Which cubic operators a lower bound can do without

Example 1: NaAs at 2.37 Å (triplet), in 3-21G

NaAs, with its nuclei 2.37 Å apart along z. We keep 6 electrons in 16 localized ROHF/3-21G orbitals of the triplet, and freeze 38 core electrons. Filled in Hartree–Fock: 1 = σ(Na–As), 2 = sp(As). Half filled: 3 = px(As), 4 = py(As). Empty: 5 = sp(Na), 6 = px(Na), 7 = py(Na), 8 = σ*(Na–As). Outer (empty, and beyond the valence shells): 9–12 = s, px, py, pz on Na; 13–16 = s, px, py, pz on As.

H is the Hamiltonian in these orbitals, defined by its integrals rounded to doubles, and E₀ is its lowest triplet energy, in this finite basis and not the continuum. Energies are in millihartree, measured from the Hartree–Fock energy, rounded to −2384.26705 hartree. Hartree–Fock means the solution that our iterations reach, which need not be the lowest. Bounds are proved, rounding errors included, and other numbers are only computed. The bounds are rounded outwards, and the windows between them come from the printed numbers. A solve can stop short of its optimum, usually by under 0.1 millihartree, so two solves of the same program can differ slightly.

A lower bound L comes from a semidefinite program that writes H − L as a sum of squares, plus terms that vanish at this electron number and spin. The P, Q and G conditions supply the squares O†O in which O is a sum of terms a_p a_q (P), of terms a†_p a†_q (Q), or of terms a†_p a_q and a constant (G). The T2′ condition supplies (C + u)†(C + u) + (C + v)(C + v)†, whose three-body parts cancel. Here C is a sum of cubic terms a†_p a_q a_r, and u and v are sums of single annihilators. We take the state with S_z = S, and use the terms of T2′ that change S_z by ½. The dual program minimizes the energy over one- and two-electron density matrices that give the vanishing terms a zero mean and no allowed square a negative one. No real state need have these relaxed density matrices. A square's mean is a quadratic form in its coefficients, so each condition says that this form's matrix has no negative eigenvalue. To write it, we normal-order the terms with respect to Hartree–Fock, and count distinct products of spin-orbital operators as orthonormal.

An upper bound comes from a trial state, for which we try two or more choices of orbitals and starting point, suggested by a rough solve with T2′, and keep the most promising. Apart from the bound, we compute the state's second-order perturbation correction, from a random sample of its terms if there are too many to sum.

A selected-CI trial state of about 20,000 determinants in natural orbitals gives E₀ ≤ −35.49, and second-order perturbation theory would lower its energy by less than 0.01. P, Q and G give E₀ ≥ −41.67, so the window between the bounds is 6.18 wide.

The whole T2′ matrix has rows for 16³ = 4096 index triples pqr. It gives E₀ ≥ −35.62, a window of 0.13. We now shrink it. Each round tries removing each of several sets of triples, solves again, and keeps the removal that loses least per triple. We stop after 11 rounds, or sooner if we have lost 40% of the whole matrix's gain or have fewer than four candidates.

We sort the orbitals into classes: n = 2 (filled, on one atom); f = 1 (other filled); h = 3, 4 (half filled); e = 5–16 (empty). A pattern such as e†ne stands for the terms a†_p a_q a_r with p in e, one of q and r in n and the other in e, and ∗ is any orbital.

Two measures of a set come from the present certificate, before any new solve. Its weight is its share of the squared coefficients of all the cubic terms. Its deletion cost is the mean that the squares would have at the relaxed density matrices, where they now vanish, if we just deleted those terms.

We consider the patterns with at most one ∗. A round's candidates are those that hold between 5% and 60% of the remaining triples, counting as one any that would remove the same triples. We measure them all, or a random 50 if there are more. If there are more than eight, we try the five with the lowest ratio of deletion cost to (triples removed)^1.5, and three others at random.

Round 1, with 4096 triples. We try 8 of the 15 candidates.
set | triples | weight | deletion cost
f†e∗ | 240 | 1.7% | 4.6
e†fe | 288 | 13% | 1.1
e†he | 576 | 20% | 1.2
e†ee | 1728 | 27% | 1.2
∗†ne | 384 | 22% | 1.8
∗†fe | 384 | 16% | 1.6
∗†he | 768 | 22% | 4.9
∗†ee | 2304 | 28% | 9.5
Losses (here and below, from the unrounded bounds), smallest first: e†fe 0.12, e†ee 0.14, ∗†fe 0.21, f†e∗ 0.23, ∗†ne 0.30, e†he 0.32, ∗†ee 0.56, ∗†he 1.1.
We remove e†ee, which leaves E₀ ≥ −35.77, a window of 0.28.

Round 2, with 2368 triples. We try 8 of the 18 candidates.
set | triples | weight | deletion cost
f†ee | 144 | 0.1% | 1.5
h†e∗ | 480 | 4.6% | 1.5
e†he | 576 | 23% | 1.1
e†h∗ | 720 | 26% | 9.6
e†e∗ | 1152 | 75% | 3.6
∗†fe | 384 | 26% | 1.4
∗†he | 768 | 25% | 4.3
∗†ee | 576 | 0.5% | 4.0
Losses, smallest first: f†ee 0.14, h†e∗ 0.34, ∗†ee 0.42, ∗†fe 0.44, e†he 0.48, e†e∗ 1.4, ∗†he 1.5, e†h∗ 1.8.
We remove h†e∗, which leaves E₀ ≥ −36.10, a window of 0.61.

Round 3, with 1888 triples. We try 8 of the 14 candidates.
set | triples | weight | deletion cost
f†ee | 144 | 0.0% | 0.78
e†fe | 288 | 24% | 1.8
e†f∗ | 372 | 25% | 10.3
e†he | 576 | 29% | 1.9
∗†ne | 336 | 30% | 2.3
∗†fe | 336 | 24% | 1.9
∗†he | 672 | 29% | 4.2
∗†ee | 288 | 0.1% | 1.7
Losses, smallest first: f†ee 0.17, ∗†ee 0.37, e†fe 0.44, ∗†fe 0.53, ∗†ne 0.79, e†he 0.94, e†f∗ 1.7, ∗†he 1.7.
We remove f†ee, which leaves E₀ ≥ −36.27, a window of 0.78.

Round 4, with 1744 triples. We try 8 of the 12 candidates.
set | triples | weight | deletion cost
e†ne | 288 | 28% | 2.0
e†n∗ | 372 | 29% | 10.3
e†fe | 288 | 21% | 1.6
e†f∗ | 372 | 22% | 10.3
e†he | 576 | 31% | 1.9
∗†ne | 336 | 29% | 2.3
∗†fe | 336 | 22% | 1.9
∗†he | 672 | 31% | 3.9
Losses, smallest first: e†fe 0.53, ∗†fe 0.63, e†ne 0.70, ∗†ne 0.88, e†he 1.1, ∗†he 1.7, e†f∗ 2.0, e†n∗ 2.1.
We remove e†fe, which leaves E₀ ≥ −36.80, a window of 1.31.

Round 5, with 1456 triples. We try 8 of the 11 candidates.
set | triples | weight | deletion cost
n†ee | 144 | 0.1% | 0.79
e†n∗ | 372 | 38% | 10.2
e†f∗ | 84 | 1.0% | 7.4
e†he | 576 | 36% | 2.0
e†h∗ | 720 | 39% | 9.3
e†e∗ | 864 | 73% | 4.6
∗†ne | 336 | 38% | 2.7
∗†he | 672 | 37% | 3.9
Losses, smallest first: n†ee 0.30, ∗†ne 1.2, e†he 1.3, e†f∗ 1.5, ∗†he 1.9, e†e∗ 2.1, e†n∗ 2.5, e†h∗ 3.2.
We remove n†ee, which leaves E₀ ≥ −37.10, a window of 1.61.

Round 6, with 1312 triples. We try 8 of the 9 candidates.
set | triples | weight | deletion cost
n†e∗ | 96 | 2.2% | 1.4
f†e∗ | 96 | 2.0% | 0.89
e†ne | 288 | 32% | 2.0
e†n∗ | 372 | 34% | 10.5
e†he | 576 | 38% | 1.9
e†h∗ | 720 | 41% | 9.6
∗†ne | 336 | 34% | 2.4
∗†he | 672 | 39% | 3.4
Losses, smallest first: f†e∗ 0.30, n†e∗ 0.51, e†ne 0.96, ∗†ne 1.2, e†he 1.3, ∗†he 1.7, e†n∗ 2.6, e†h∗ 3.3.
We remove e†he, which leaves E₀ ≥ −38.37, a window of 2.88.

Of the 6.05 that the whole matrix gains over P, Q and G, 58% of the triples keep 98%, 43% of the triples keep 89% and 18% of the triples keep 55%.

Example 2: the radical cation of 1,1-difluoroethane with its C1–H7 bond stretched to 1.95 Å, in the valence orbitals of 6-31G

The definitions and methods carry over from above, with every symbol now referring to this example.

C₂H₄F₂⁺, the radical cation of 1,1-difluoroethane (SMILES CC(F)F, with its heavy atoms numbered from the left), with its C1–H7 bond stretched from 1.09 to 1.95 Å. Its nuclei are fixed at these points, in Å:
C1 0.085 0.071 1.398
C2 −0.244 0.017 −0.076
F3 0.104 1.069 −0.792
F4 0.115 −1.081 −0.715
H5 1.195 0.079 1.458
H6 −0.275 0.988 1.871
H7 −0.542 −1.506 2.358
H8 −1.394 0.012 −0.049
We keep 25 electrons in 20 localized ROHF/6-31G valence orbitals of the doublet, freeze 8 core electrons and leave out everything beyond the span of the intrinsic atomic orbitals (built on a minimal ANO-RCC basis). Filled in Hartree–Fock: 1 = σ(C1–C2–H8), 2 = σ(C1–H5), 3 = σ(C1–H6), 4 = σ(C1–H7), 5 = σ(C2–F3), 6 = σ(C2–F4), 7 = s(F3), 8 = p(F3), 9 = p′(F3), 10 = s(F4), 11 = p(F4), 12 = p′(F4). Half filled: 13 = σ′(C1–C2–H8). Empty: 14 = σ*(C1–C2), 15 = σ*(C1–H5), 16 = σ*(C1–H6), 17 = σ*(C1–H7), 18 = σ*(C2–F3), 19 = σ*(C2–F4), 20 = σ*(C2–H8).

H is the Hamiltonian in these orbitals, defined by its integrals rounded to doubles, and E₀ is its lowest doublet energy, in this finite basis and not the continuum. Energies are in millihartree, measured from the Hartree–Fock energy, rounded to −276.23752 hartree.

A selected-CI trial state of about 1 million determinants in localized orbitals gives E₀ ≤ −227.2, and second-order perturbation theory would lower its energy by 0.95. P, Q and G give E₀ ≥ −314.6, so the window between the bounds is 87.4 wide.

The whole T2′ matrix has rows for 20³ = 8000 index triples pqr. It gives E₀ ≥ −235.3, a window of 8.1. We now shrink it.

The sets are built from these groups of orbitals. A group's change in occupation is the sum of |occupation − Hartree–Fock occupation| over its orbitals.
group | orbitals | change in occupation in the trial state
σ(C1–C2–H8) | 1, 13 | 0.274
C–H bonds | 2–4, 15–17 | 0.588
σ(C2–F3) | 5, 18 | 0.069
σ(C2–F4) | 6, 19 | 0.064
filled(F3) | 7–9 | 0.036
filled(F4) | 10–12 | 0.043
σ(C1–C2) | 14 | 0.029
σ(C2–H8) | 20 | 0.024

We consider the sets of triples with at least k indices in a union of up to k groups, for k = 1, 2 or 3.

Round 1, with 8000 triples. We try 8 of the 66 candidates.
set | triples | weight | deletion cost
(a) at least one index in σ(C2–F3) | 2168 | 25% | 39.8
(b) at least one index in filled(F3) | 3087 | 24% | 23.7
(c) at least one index in filled(F4) | 3087 | 25% | 23.4
(d) at least one index in σ(C2–H8) | 1141 | 7.9% | 22.3
(e) at least two indices in C–H bonds ∪ filled(F3) | 3402 | 42% | 80.7
(f) at least two indices in σ(C2–F4) ∪ filled(F3) | 1250 | 27% | 32.4
(g) all three indices in C–H bonds ∪ σ(C2–F3) ∪ σ(C2–F4) | 1000 | 27% | 80.9
(h) all three indices in C–H bonds ∪ σ(C2–F4) ∪ σ(C1–C2) | 729 | 23% | 70.0
Losses (here and below, from the unrounded bounds), smallest first: (f) 11.5, (d) 15.1, (c) 16.8, (b) 17.5, (a) 27.9, (g) 28.5, (h) 28.8, (e) 41.7.
We remove (c), which leaves E₀ ≥ −252.1, a window of 24.9.

Round 2, with 4913 triples. We try 8 of the 52 candidates.
set | triples | weight | deletion cost
(a) at least one index in σ(C2–F3) | 1538 | 30% | 29.4
(b) at least one index in σ(C2–F4) | 1538 | 29% | 17.8
(c) at least one index in filled(F3) | 2169 | 22% | 16.9
(d) at least two indices in σ(C1–C2–H8) ∪ σ(C1–C2) | 405 | 12% | 43.5
(e) at least two indices in C–H bonds ∪ filled(F3) | 2673 | 58% | 90.8
(f) at least two indices in σ(C2–F3) ∪ filled(F3) | 1025 | 28% | 25.6
(g) at least two indices in σ(C2–F4) ∪ filled(F3) | 1025 | 26% | 16.7
(h) at least two indices in filled(F3) ∪ σ(C1–C2) | 688 | 18% | 15.8
Losses, smallest first: (h) 7.4, (g) 11.9, (f) 14.2, (c) 14.6, (d) 19.4, (b) 22.7, (a) 24.1, (e) 40.3.
We remove (c), which leaves E₀ ≥ −266.6, a window of 39.4.

Round 3, with 2744 triples. We try 8 of the 38 candidates.
set | triples | weight | deletion cost
(a) at least one index in σ(C1–C2–H8) | 1016 | 32% | 44.6
(b) at least one index in σ(C2–F3) | 1016 | 24% | 13.3
(c) at least two indices in σ(C2–F4) | 152 | 13% | 6.2
(d) at least one index in σ(C2–F4) | 1016 | 25% | 12.2
(e) at least one index in σ(C2–H8) | 547 | 15% | 16.4
(f) at least two indices in σ(C1–C2–H8) ∪ σ(C1–C2) | 324 | 12% | 28.8
(g) at least two indices in σ(C2–F3) ∪ σ(C2–F4) | 544 | 26% | 15.4
(h) all three indices in C–H bonds ∪ σ(C1–C2) ∪ σ(C2–H8) | 512 | 33% | 54.4
Losses, smallest first: (c) 5.5, (e) 12.6, (g) 12.9, (f) 16.3, (d) 17.0, (b) 17.3, (h) 25.1, (a) 30.7.
We remove (d), which leaves E₀ ≥ −283.7, a window of 56.5.

Of the 79.3 that the whole matrix gains over P, Q and G, 22% of the triples keep 39%.

Example 3: CaN at 2.02 Å (doublet), in 6-31G

The definitions and methods carry over from above, with every symbol now referring to this example.

CaN, with its nuclei 2.02 Å apart along z. We keep 7 electrons in 16 localized ROHF/6-31G orbitals of the doublet, and freeze 20 core electrons. Filled in Hartree–Fock: 1 = σ(Ca–N), 2 = px(N), 3 = py(N). Half filled: 4 = s(Ca). Empty: 5 = px(Ca), 6 = py(Ca), 7 = sp(Ca), 8 = pz(N). Outer (empty, and beyond the valence shells): 9–12 = s, px, py, pz on Ca; 13–16 = s, px, py, pz on N.

H is the Hamiltonian in these orbitals, defined by its integrals rounded to doubles, and E₀ is its lowest doublet energy, in this finite basis and not the continuum. Energies are in millihartree, measured from the Hartree–Fock energy, rounded to −730.93770 hartree.

A selected-CI trial state of about 100,000 determinants in natural orbitals gives E₀ ≤ −167.8, and second-order perturbation theory would lower its energy by less than 0.01. P, Q and G give E₀ ≥ −196.2, so the window between the bounds is 28.4 wide.

The whole T2′ matrix has rows for 16³ = 4096 index triples pqr. It gives E₀ ≥ −170.5, a window of 2.7. We now shrink it.

The sets are built from these groups of orbitals. A group's change in occupation is the sum of |occupation − Hartree–Fock occupation| over its orbitals.
group | orbitals | change in occupation in the trial state
σ(Ca–N) | 1 | 0.020
filled(N) | 2, 3 | 1.103
s(Ca) | 4 | 0.068
empty(Ca) | 5–7 | 0.096
pz(N) | 8 | 0.912
outer(heavy atoms) | 9–16 | 0.048

We consider the sets of triples with at least k indices in a union of up to k groups, for k = 1, 2 or 3.

Round 1, with 4096 triples. We try 8 of the 36 candidates.
set | triples | weight | deletion cost
(a) all three indices in outer(heavy atoms) | 512 | 5.4% | 1.1
(b) at least two indices in outer(heavy atoms) | 2048 | 48% | 10.3
(c) at least two indices in σ(Ca–N) ∪ outer(heavy atoms) | 2430 | 62% | 24.7
(d) all three indices in empty(Ca) ∪ outer(heavy atoms) | 1331 | 19% | 4.4
(e) all three indices in σ(Ca–N) ∪ filled(N) ∪ empty(Ca) | 216 | 15% | 60.6
(f) all three indices in σ(Ca–N) ∪ empty(Ca) ∪ outer(heavy atoms) | 1728 | 28% | 10.7
(g) all three indices in filled(N) ∪ empty(Ca) ∪ outer(heavy atoms) | 2197 | 42% | 69.7
(h) all three indices in s(Ca) ∪ pz(N) ∪ outer(heavy atoms) | 1000 | 25% | 55.9
Losses (here and below, from the unrounded bounds), smallest first: (a) 0.04, (d) 0.67, (b) 2.9, (h) 3.4, (f) 6.3, (e) 9.4, (g) 13.3, (c) 15.5.
We remove (a), which leaves E₀ ≥ −170.5, a window of 2.7.

Round 2, with 3584 triples. We try 8 of the 35 candidates.
set | triples | weight | deletion cost
(a) at least one index in filled(N) | 1352 | 37% | 112
(b) at least one index in empty(Ca) | 1899 | 41% | 27.2
(c) at least two indices in outer(heavy atoms) | 1536 | 44% | 7.8
(d) at least two indices in σ(Ca–N) ∪ outer(heavy atoms) | 1918 | 59% | 22.7
(e) at least two indices in filled(N) ∪ s(Ca) | 378 | 13% | 116
(f) all three indices in filled(N) ∪ outer(heavy atoms) | 488 | 15% | 32.3
(g) all three indices in empty(Ca) ∪ outer(heavy atoms) | 819 | 15% | 3.3
(h) all three indices in σ(Ca–N) ∪ empty(Ca) ∪ outer(heavy atoms) | 1216 | 23% | 8.7
Losses, smallest first: (g) 0.62, (c) 2.8, (h) 6.2, (f) 6.7, (e) 12.9, (d) 15.4, (b) 20.1, (a) 21.3.
We remove (g), which leaves E₀ ≥ −171.2, a window of 3.4.

Round 3, with 2765 triples. We try 8 of the 37 candidates.
set | triples | weight | deletion cost
(a) at least one index in empty(Ca) | 1080 | 25% | 26.3
(b) at least two indices in outer(heavy atoms) | 960 | 45% | 7.0
(c) at least two indices in σ(Ca–N) ∪ s(Ca) | 176 | 17% | 45.9
(d) at least two indices in σ(Ca–N) ∪ outer(heavy atoms) | 1342 | 61% | 21.4
(e) at least two indices in s(Ca) ∪ outer(heavy atoms) | 1342 | 52% | 44.8
(f) all three indices in σ(Ca–N) ∪ s(Ca) ∪ outer(heavy atoms) | 488 | 22% | 11.8
(g) all three indices in σ(Ca–N) ∪ empty(Ca) ∪ outer(heavy atoms) | 397 | 11% | 5.7
(h) all three indices in filled(N) ∪ s(Ca) ∪ empty(Ca) | 189 | 14% | 64.7
Losses, smallest first: (b) 2.7, (f) 4.3, (g) 5.6, (e) 6.2, (c) 6.5, (h) 9.8, (d) 15.4, (a) 19.5.
We remove (b), which leaves E₀ ≥ −173.9, a window of 6.1.

Round 4, with 1805 triples. We try 8 of the 40 candidates.
set | triples | weight | deletion cost
(a) at least one index in σ(Ca–N) | 529 | 40% | 23.3
(b) at least one index in empty(Ca) | 1080 | 58% | 22.2
(c) at least two indices in σ(Ca–N) ∪ empty(Ca) | 397 | 37% | 14.5
(d) at least two indices in empty(Ca) ∪ outer(heavy atoms) | 855 | 50% | 9.6
(e) all three indices in σ(Ca–N) ∪ filled(N) ∪ empty(Ca) | 189 | 21% | 27.0
(f) all three indices in σ(Ca–N) ∪ empty(Ca) ∪ outer(heavy atoms) | 205 | 16% | 4.4
(g) all three indices in filled(N) ∪ s(Ca) ∪ empty(Ca) | 189 | 20% | 34.5
(h) all three indices in filled(N) ∪ empty(Ca) ∪ outer(heavy atoms) | 482 | 24% | 29.7
Losses, smallest first: (f) 5.3, (d) 6.1, (g) 10.6, (e) 11.6, (h) 12.2, (c) 13.7, (a) 16.9, (b) 18.3.
We remove (d), which leaves E₀ ≥ −180.0, a window of 12.2.

Round 5, with 950 triples. We try 8 of the 33 candidates.
set | triples | weight | deletion cost
(a) at least one index in σ(Ca–N) | 358 | 67% | 23.4
(b) at least one index in s(Ca) | 358 | 26% | 25.5
(c) at least one index in empty(Ca) | 225 | 36% | 13.7
(d) at least one index in pz(N) | 358 | 24% | 40.8
(e) at least two indices in σ(Ca–N) ∪ outer(heavy atoms) | 238 | 58% | 15.0
(f) at least two indices in filled(N) ∪ pz(N) | 378 | 22% | 59.1
(g) at least two indices in s(Ca) ∪ outer(heavy atoms) | 238 | 14% | 12.4
(h) all three indices in filled(N) ∪ s(Ca) ∪ pz(N) | 64 | 13% | 28.8
Losses, smallest first: (g) 2.9, (h) 5.5, (b) 7.3, (e) 10.8, (c) 12.2, (d) 12.9, (a) 13.4, (f) 14.1.
We remove (g), which leaves E₀ ≥ −182.8, a window of 15.0.

Of the 25.7 that the whole matrix gains over P, Q and G, 68% of the triples keep 97% and 17% of the triples keep 52%.

Example 4: LiN at 1.90 Å (triplet), in def2-SVP

The definitions and methods carry over from above, with every symbol now referring to this example.

LiN, with its nuclei 1.90 Å apart along z. We keep 6 electrons in 21 localized ROHF/def2-SVP orbitals of the triplet, and freeze 4 core electrons. Filled in Hartree–Fock: 1 = σ(Li–N), 2 = sp(N). Half filled: 3 = px(N), 4 = py(N). Empty: 5 = sp(Li), 6 = px(Li), 7 = py(Li), 8 = σ*(Li–N). Outer (empty, and beyond the valence shells): 9–12 = s, px, py, pz on Li; 13–21 = s, px, py, pz, dxy, dyz, dz², dxz, dx²−y² on N.

H is the Hamiltonian in these orbitals, defined by its integrals rounded to doubles, and E₀ is its lowest triplet energy, in this finite basis and not the continuum. Energies are in millihartree, measured from the Hartree–Fock energy, rounded to −61.75195 hartree.

A selected-CI trial state of about 190,000 determinants in natural orbitals gives E₀ ≤ −127.5, and second-order perturbation theory would lower its energy by less than 0.01. P, Q and G give E₀ ≥ −151.7, so the window between the bounds is 24.2 wide.

The whole T2′ matrix has rows for 21³ = 9261 index triples pqr. It gives E₀ ≥ −128.1, a window of 0.6. We now shrink it.

The sets are built from these groups of orbitals. A group's change in occupation is the sum of |occupation − Hartree–Fock occupation| over its orbitals.
group | orbitals | change in occupation in the trial state
σ(Li–N) | 1, 8 | 0.068
sp(N) | 2 | 0.052
half-filled(N) | 3, 4 | 0.022
empty(Li) | 5–7 | 0.031
outer(Li) | 9–12 | 0.007
outer(N) | 13–21 | 0.054

We consider the sets of triples with at least k indices in a union of up to k groups, for k = 1, 2 or 3.

Round 1, with 9261 triples. We try 8 of the 41 candidates.
set | triples | weight | deletion cost
(a) at least one index in σ(Li–N) | 2402 | 30% | 51.9
(b) at least one index in outer(Li) | 4348 | 34% | 5.0
(c) all three indices in outer(N) | 729 | 3.7% | 0.44
(d) at least two indices in sp(N) ∪ empty(Li) | 880 | 11% | 25.0
(e) all three indices in empty(Li) ∪ outer(N) | 1728 | 8.3% | 1.1
(f) all three indices in outer(Li) ∪ outer(N) | 2197 | 12% | 0.78
(g) all three indices in half-filled(N) ∪ empty(Li) ∪ outer(N) | 2744 | 30% | 13.6
(h) all three indices in empty(Li) ∪ outer(Li) ∪ outer(N) | 4096 | 21% | 1.7
Losses (here and below, from the unrounded bounds), smallest first: (c) 0.08, (f) 0.13, (e) 0.18, (h) 0.31, (b) 3.7, (d) 4.6, (g) 8.6, (a) 17.3.
We remove (f), which leaves E₀ ≥ −128.2, a window of 0.7.

Round 2, with 7064 triples. We try 8 of the 40 candidates.
set | triples | weight | deletion cost
(a) at least one index in outer(Li) | 2880 | 31% | 4.9
(b) at least two indices in σ(Li–N) ∪ sp(N) | 513 | 11% | 47.0
(c) at least two indices in σ(Li–N) ∪ outer(Li) | 1340 | 25% | 24.0
(d) at least two indices in empty(Li) ∪ outer(Li) | 1905 | 28% | 3.7
(e) all three indices in empty(Li) ∪ outer(N) | 999 | 5.8% | 0.98
(f) at least two indices in outer(Li) ∪ outer(N) | 4056 | 59% | 11.0
(g) all three indices in half-filled(N) ∪ empty(Li) ∪ outer(Li) | 665 | 11% | 3.3
(h) all three indices in empty(Li) ∪ outer(Li) ∪ outer(N) | 1899 | 12% | 1.4
Losses, smallest first: (e) 0.13, (h) 0.18, (d) 0.23, (g) 0.60, (f) 2.8, (a) 3.9, (c) 4.5, (b) 9.4.
We remove (h), which leaves E₀ ≥ −128.4, a window of 0.9.

Round 3, with 5165 triples. We try 8 of the 39 candidates.
set | triples | weight | deletion cost
(a) at least one index in outer(Li) | 1980 | 25% | 4.5
(b) at least two indices in outer(N) | 1215 | 37% | 7.5
(c) at least two indices in σ(Li–N) ∪ half-filled(N) | 880 | 20% | 52.9
(d) at least two indices in empty(Li) ∪ outer(Li) | 735 | 22% | 2.2
(e) at least two indices in empty(Li) ∪ outer(N) | 2160 | 49% | 10.8
(f) at least two indices in outer(Li) ∪ outer(N) | 2535 | 58% | 8.6
(g) all three indices in σ(Li–N) ∪ half-filled(N) ∪ empty(Li) | 316 | 11% | 23.4
(h) all three indices in σ(Li–N) ∪ half-filled(N) ∪ outer(N) | 1468 | 39% | 42.5
Losses, smallest first: (d) 0.17, (b) 2.1, (f) 2.7, (a) 3.9, (e) 4.1, (g) 5.9, (c) 14.6, (h) 16.9.
We remove (d), which leaves E₀ ≥ −128.5, a window of 1.0.

Round 4, with 4430 triples. We try 8 of the 35 candidates.
set | triples | weight | deletion cost
(a) at least two indices in σ(Li–N) | 236 | 7.2% | 20.7
(b) at least one index in outer(Li) | 1380 | 7.9% | 4.0
(c) at least two indices in outer(N) | 1215 | 53% | 8.8
(d) at least two indices in sp(N) ∪ half-filled(N) | 513 | 18% | 60.2
(e) all three indices in sp(N) ∪ outer(N) | 271 | 16% | 13.6
(f) at least two indices in empty(Li) ∪ outer(N) | 2025 | 60% | 10.9
(g) at least two indices in outer(Li) ∪ outer(N) | 2295 | 59% | 9.5
(h) all three indices in half-filled(N) ∪ outer(Li) ∪ outer(N) | 1082 | 29% | 10.3
Losses, smallest first: (c) 2.5, (g) 3.1, (b) 4.0, (f) 4.1, (e) 4.5, (a) 4.6, (h) 7.1, (d) 12.1.
We remove (g), which leaves E₀ ≥ −131.6, a window of 4.1.

Round 5, with 2135 triples. We try 8 of the 37 candidates.
set | triples | weight | deletion cost
(a) at least one index in empty(Li) | 1035 | 36% | 8.2
(b) at least one index in outer(Li) | 300 | 2.4% | 2.5
(c) at least two indices in σ(Li–N) ∪ outer(Li) | 380 | 22% | 17.8
(d) at least two indices in sp(N) ∪ half-filled(N) | 513 | 27% | 53.1
(e) at least two indices in empty(Li) ∪ outer(N) | 810 | 30% | 1.5
(f) all three indices in σ(Li–N) ∪ empty(Li) ∪ outer(N) | 476 | 21% | 10.0
(g) all three indices in sp(N) ∪ half-filled(N) ∪ empty(Li) | 108 | 6.3% | 11.0
(h) all three indices in half-filled(N) ∪ empty(Li) ∪ outer(N) | 476 | 24% | 7.7
Losses, smallest first: (e) 1.9, (b) 3.3, (g) 7.3, (a) 8.2, (f) 8.5, (h) 10.0, (c) 10.8, (d) 18.4.
We remove (e), which leaves E₀ ≥ −133.6, a window of 6.1.

Round 6, with 1325 triples. We try 8 of the 35 candidates.
set | triples | weight | deletion cost
(a) at least one index in sp(N) | 493 | 33% | 40.7
(b) at least one index in empty(Li) | 225 | 9.5% | 7.0
(c) at least one index in outer(Li) | 300 | 3.9% | 2.3
(d) at least two indices in σ(Li–N) ∪ outer(Li) | 380 | 34% | 17.2
(e) at least two indices in σ(Li–N) ∪ outer(N) | 560 | 56% | 27.4
(f) all three indices in σ(Li–N) ∪ half-filled(N) ∪ outer(N) | 496 | 58% | 34.0
(g) all three indices in σ(Li–N) ∪ empty(Li) ∪ outer(N) | 152 | 22% | 9.5
(h) all three indices in half-filled(N) ∪ empty(Li) ∪ outer(Li) | 92 | 3.2% | 1.4
Losses, smallest first: (h) 1.1, (c) 3.0, (b) 6.3, (g) 8.1, (d) 10.9, (e) 14.9, (f) 16.7, (a) 17.0.
We remove (c), which leaves E₀ ≥ −136.6, a window of 9.1.

Round 7, with 1025 triples. We try 8 of the 24 candidates.
set | triples | weight | deletion cost
(a) at least one index in empty(Li) | 225 | 10% | 5.1
(b) at least two indices in σ(Li–N) ∪ empty(Li) | 296 | 37% | 14.6
(c) at least two indices in σ(Li–N) ∪ outer(N) | 512 | 56% | 21.6
(d) at least two indices in half-filled(N) ∪ empty(Li) | 296 | 27% | 19.4
(e) all three indices in half-filled(N) ∪ outer(N) | 116 | 11% | 5.4
(f) at least two indices in half-filled(N) ∪ outer(N) | 512 | 46% | 32.7
(g) all three indices in σ(Li–N) ∪ half-filled(N) ∪ empty(Li) | 208 | 21% | 14.7
(h) all three indices in σ(Li–N) ∪ half-filled(N) ∪ outer(N) | 496 | 61% | 29.3
Losses, smallest first: (a) 4.8, (e) 7.3, (g) 8.3, (b) 10.1, (d) 11.1, (c) 12.5, (f) 13.9, (h) 14.1.
We remove (a), which leaves E₀ ≥ −141.4, a window of 13.9.

Of the 23.6 that the whole matrix gains over P, Q and G, 48% of the triples keep 98% and 8.6% of the triples keep 44%.

Example 5: Ni(CO)O⁻ (doublet), in the valence orbitals of 6-31G

The definitions and methods carry over from above, with every symbol now referring to this example.

Ni(CO)O⁻, bent to 120°. Its nuclei are fixed at these points, in Å:
Ni 0.34 −0.484 0
C −0.051 1.232 0
O3 −0.306 2.354 0
O4 −0.848 −1.585 0
We keep 27 electrons in 18 localized ROHF/6-31G valence orbitals of the doublet, freeze 24 core electrons and leave out everything beyond the span of the intrinsic atomic orbitals (built on a minimal ANO-RCC basis, with no 4p shell on Ni). Filled in Hartree–Fock: 1 = dxz(Ni), 2 = d(Ni), 3 = dyz(Ni), 4 = d′(Ni), 5 = σ(Ni–O4), 6 = sp(C), 7 = σ(C–O3), 8 = πz(C–O3), 9 = π(C–O3), 10 = sp(O3), 11 = sp(O4), 12 = p(O4), 13 = pz(O4). Half filled: 14 = d′′(Ni). Empty: 15 = σ*(Ni–O4), 16 = σ*(C–O3), 17 = πz*(C–O3), 18 = π*(C–O3).

H is the Hamiltonian in these orbitals, defined by its integrals rounded to doubles, and E₀ is its lowest doublet energy, in this finite basis and not the continuum. Energies are in millihartree, measured from the Hartree–Fock energy, rounded to −1693.94087 hartree.

A selected-CI trial state of about 1 million determinants in localized orbitals gives E₀ ≤ −208.8, and second-order perturbation theory would lower its energy by 0.05. P, Q and G give E₀ ≥ −266.5, so the window between the bounds is 57.7 wide.

The whole T2′ matrix has rows for 18³ = 5832 index triples pqr. It gives E₀ ≥ −217.5, a window of 8.7. We now shrink it.

We sort the orbitals into classes: n = 1–4, 6, 10–13 (filled, on one atom); f = 5, 7–9 (other filled); h = 14 (half filled); e = 15–18 (empty). A pattern such as e†ne stands for the terms a†_p a_q a_r with p in e, one of q and r in n and the other in e, and ∗ is any orbital.

We consider the patterns with at most one ∗.

Round 1, with 5832 triples. We try 8 of the 20 candidates.
set | triples | weight | deletion cost
n†nn | 729 | 18% | 25.2
n†nf | 648 | 5.6% | 5.4
n†ne | 648 | 17% | 35.0
n†n∗ | 2187 | 43% | 55.8
n†f∗ | 1152 | 12% | 9.6
f†nn | 324 | 1.1% | 1.0
f†n∗ | 972 | 11% | 15.5
e†n∗ | 972 | 6.1% | 74.9
Losses (here and below, from the unrounded bounds), smallest first: f†nn 0.22, n†nf 0.72, n†f∗ 1.8, f†n∗ 2.3, n†nn 2.9, n†ne 6.2, e†n∗ 11.1, n†n∗ 17.6.
We remove f†nn, which leaves E₀ ≥ −217.8, a window of 9.0.

Round 2, with 5508 triples. We try 8 of the 26 candidates.
set | triples | weight | deletion cost
n†nf | 648 | 5.5% | 5.3
n†n∗ | 2187 | 43% | 55.6
n†f∗ | 1152 | 12% | 9.8
n†h∗ | 315 | 3.8% | 11.7
f†n∗ | 648 | 9.3% | 13.2
e†nn | 324 | 0.7% | 31.5
∗†nf | 1296 | 12% | 26.7
∗†ff | 288 | 4.2% | 19.7
Losses, smallest first: n†nf 0.74, ∗†ff 1.6, n†f∗ 2.1, f†n∗ 2.1, n†h∗ 2.2, e†nn 3.6, ∗†nf 3.6, n†n∗ 17.9.
We remove n†nf, which leaves E₀ ≥ −218.5, a window of 9.7.

Round 3, with 4860 triples. We try 8 of the 25 candidates.
set | triples | weight | deletion cost
n†n∗ | 1539 | 41% | 50.1
n†fe | 288 | 4.7% | 2.8
n†f∗ | 504 | 5.6% | 3.7
f†n∗ | 648 | 10% | 13.4
f†f∗ | 512 | 27% | 35.8
e†nf | 288 | 0.2% | 10.2
∗†nf | 648 | 7.0% | 18.9
∗†ne | 1296 | 29% | 53.2
Losses, smallest first: n†fe 1.0, n†f∗ 1.4, e†nf 1.6, f†n∗ 2.9, ∗†nf 2.9, f†f∗ 5.4, ∗†ne 13.7, n†n∗ 17.2.
We remove n†f∗, which leaves E₀ ≥ −219.9, a window of 11.1.

Round 4, with 4356 triples. We try 8 of the 23 candidates.
set | triples | weight | deletion cost
n†nn | 729 | 19% | 25.4
n†n∗ | 1539 | 42% | 50.7
n†h∗ | 243 | 3.7% | 9.6
f†ne | 288 | 4.1% | 7.6
f†n∗ | 648 | 13% | 15.8
e†n∗ | 972 | 6.9% | 62.2
∗†nf | 648 | 8.7% | 20.7
∗†ne | 1296 | 30% | 53.6
Losses, smallest first: f†ne 2.1, n†h∗ 2.3, n†nn 3.5, ∗†nf 3.7, f†n∗ 4.0, e†n∗ 11.7, ∗†ne 14.6, n†n∗ 17.5.
We remove n†nn, which leaves E₀ ≥ −223.4, a window of 14.6.

Round 5, with 3627 triples. We try 8 of the 22 candidates.
set | triples | weight | deletion cost
n†n∗ | 810 | 35% | 45.1
f†nf | 288 | 4.3% | 4.5
f†ne | 288 | 3.2% | 5.3
f†n∗ | 648 | 7.7% | 8.9
h†n∗ | 243 | 0.9% | 2.8
e†nn | 324 | 0.3% | 10.6
∗†nf | 648 | 4.5% | 11.7
∗†ee | 288 | 12% | 90.9
Losses, smallest first: f†nf 1.8, f†ne 2.1, h†n∗ 2.4, ∗†nf 3.5, f†n∗ 4.1, e†nn 5.7, ∗†ee 13.7, n†n∗ 13.9.
We remove ∗†nf, which leaves E₀ ≥ −226.9, a window of 18.1.

Round 6, with 2979 triples. We try 8 of the 20 candidates.
set | triples | weight | deletion cost
n†n∗ | 810 | 39% | 45.8
f†ne | 288 | 3.3% | 3.9
f†n∗ | 360 | 3.5% | 4.0
h†n∗ | 171 | 1.1% | 2.5
e†f∗ | 224 | 1.7% | 6.6
e†e∗ | 512 | 15% | 37.2
∗†nn | 405 | 0.5% | 9.6
∗†ne | 1296 | 41% | 49.8
Losses, smallest first: e†f∗ 2.1, h†n∗ 2.4, f†ne 3.0, f†n∗ 3.2, ∗†nn 7.2, e†e∗ 11.6, n†n∗ 14.2, ∗†ne 22.6.
We remove f†n∗, which leaves E₀ ≥ −230.0, a window of 21.2.

Round 7, with 2619 triples. We try 8 of the 22 candidates.
set | triples | weight | deletion cost
n†h∗ | 243 | 4.8% | 10.5
h†n∗ | 171 | 1.2% | 2.7
e†nn | 324 | 0.3% | 8.7
e†ne | 288 | 3.5% | 16.9
e†n∗ | 684 | 3.9% | 29.8
∗†nn | 405 | 0.5% | 9.9
∗†ne | 1008 | 42% | 46.5
∗†ff | 144 | 1.2% | 3.9
Losses, smallest first: ∗†ff 1.3, h†n∗ 2.4, n†h∗ 3.5, e†ne 6.0, e†nn 6.4, ∗†nn 7.2, e†n∗ 11.5, ∗†ne 19.6.
We remove ∗†ff, which leaves E₀ ≥ −231.3, a window of 22.5.

Round 8, with 2475 triples. We try 8 of the 24 candidates.
set | triples | weight | deletion cost
n†nh | 162 | 4.2% | 5.7
n†ne | 648 | 36% | 39.2
h†n∗ | 171 | 1.3% | 2.6
e†nn | 324 | 0.3% | 8.4
e†f∗ | 160 | 2.5% | 3.1
∗†nn | 405 | 0.5% | 9.7
∗†nh | 252 | 4.6% | 8.5
∗†ne | 1008 | 41% | 44.9
Losses, smallest first: e†f∗ 1.7, n†nh 1.9, h†n∗ 2.4, ∗†nh 3.3, e†nn 6.5, ∗†nn 7.4, n†ne 13.8, ∗†ne 19.3.
We remove e†f∗, which leaves E₀ ≥ −233.1, a window of 24.3.

Round 9, with 2315 triples. We try 8 of the 21 candidates.
set | triples | weight | deletion cost
n†nh | 162 | 4.0% | 5.2
f†e∗ | 224 | 33% | 61.8
h†n∗ | 171 | 1.5% | 2.6
e†nn | 324 | 0.3% | 8.4
e†n∗ | 684 | 4.2% | 28.1
∗†nn | 405 | 0.6% | 9.7
∗†ne | 1008 | 42% | 43.6
∗†ee | 288 | 13% | 74.0
Losses, smallest first: n†nh 1.8, h†n∗ 2.4, e†nn 6.7, ∗†nn 7.5, e†n∗ 12.0, ∗†ee 17.5, f†e∗ 18.1, ∗†ne 18.9.
We remove n†nh, which leaves E₀ ≥ −234.9, a window of 26.1.

Round 10, with 2153 triples. We try 8 of the 18 candidates.
set | triples | weight | deletion cost
n†ne | 648 | 39% | 38.1
h†n∗ | 171 | 1.6% | 2.4
e†nn | 324 | 0.4% | 8.9
e†n∗ | 684 | 4.4% | 27.7
e†e∗ | 384 | 17% | 31.3
∗†nn | 405 | 0.6% | 10.0
∗†ne | 1008 | 45% | 44.2
∗†fe | 160 | 34% | 31.1
Losses, smallest first: h†n∗ 2.3, e†nn 6.5, ∗†nn 7.3, ∗†fe 9.8, e†e∗ 11.1, e†n∗ 11.4, n†ne 13.4, ∗†ne 18.5.
We remove h†n∗, which leaves E₀ ≥ −237.2, a window of 28.4.

Of the 49.0 that the whole matrix gains over P, Q and G, 83% of the triples keep 98%, 75% of the triples keep 95% and 34% of the triples keep 60%.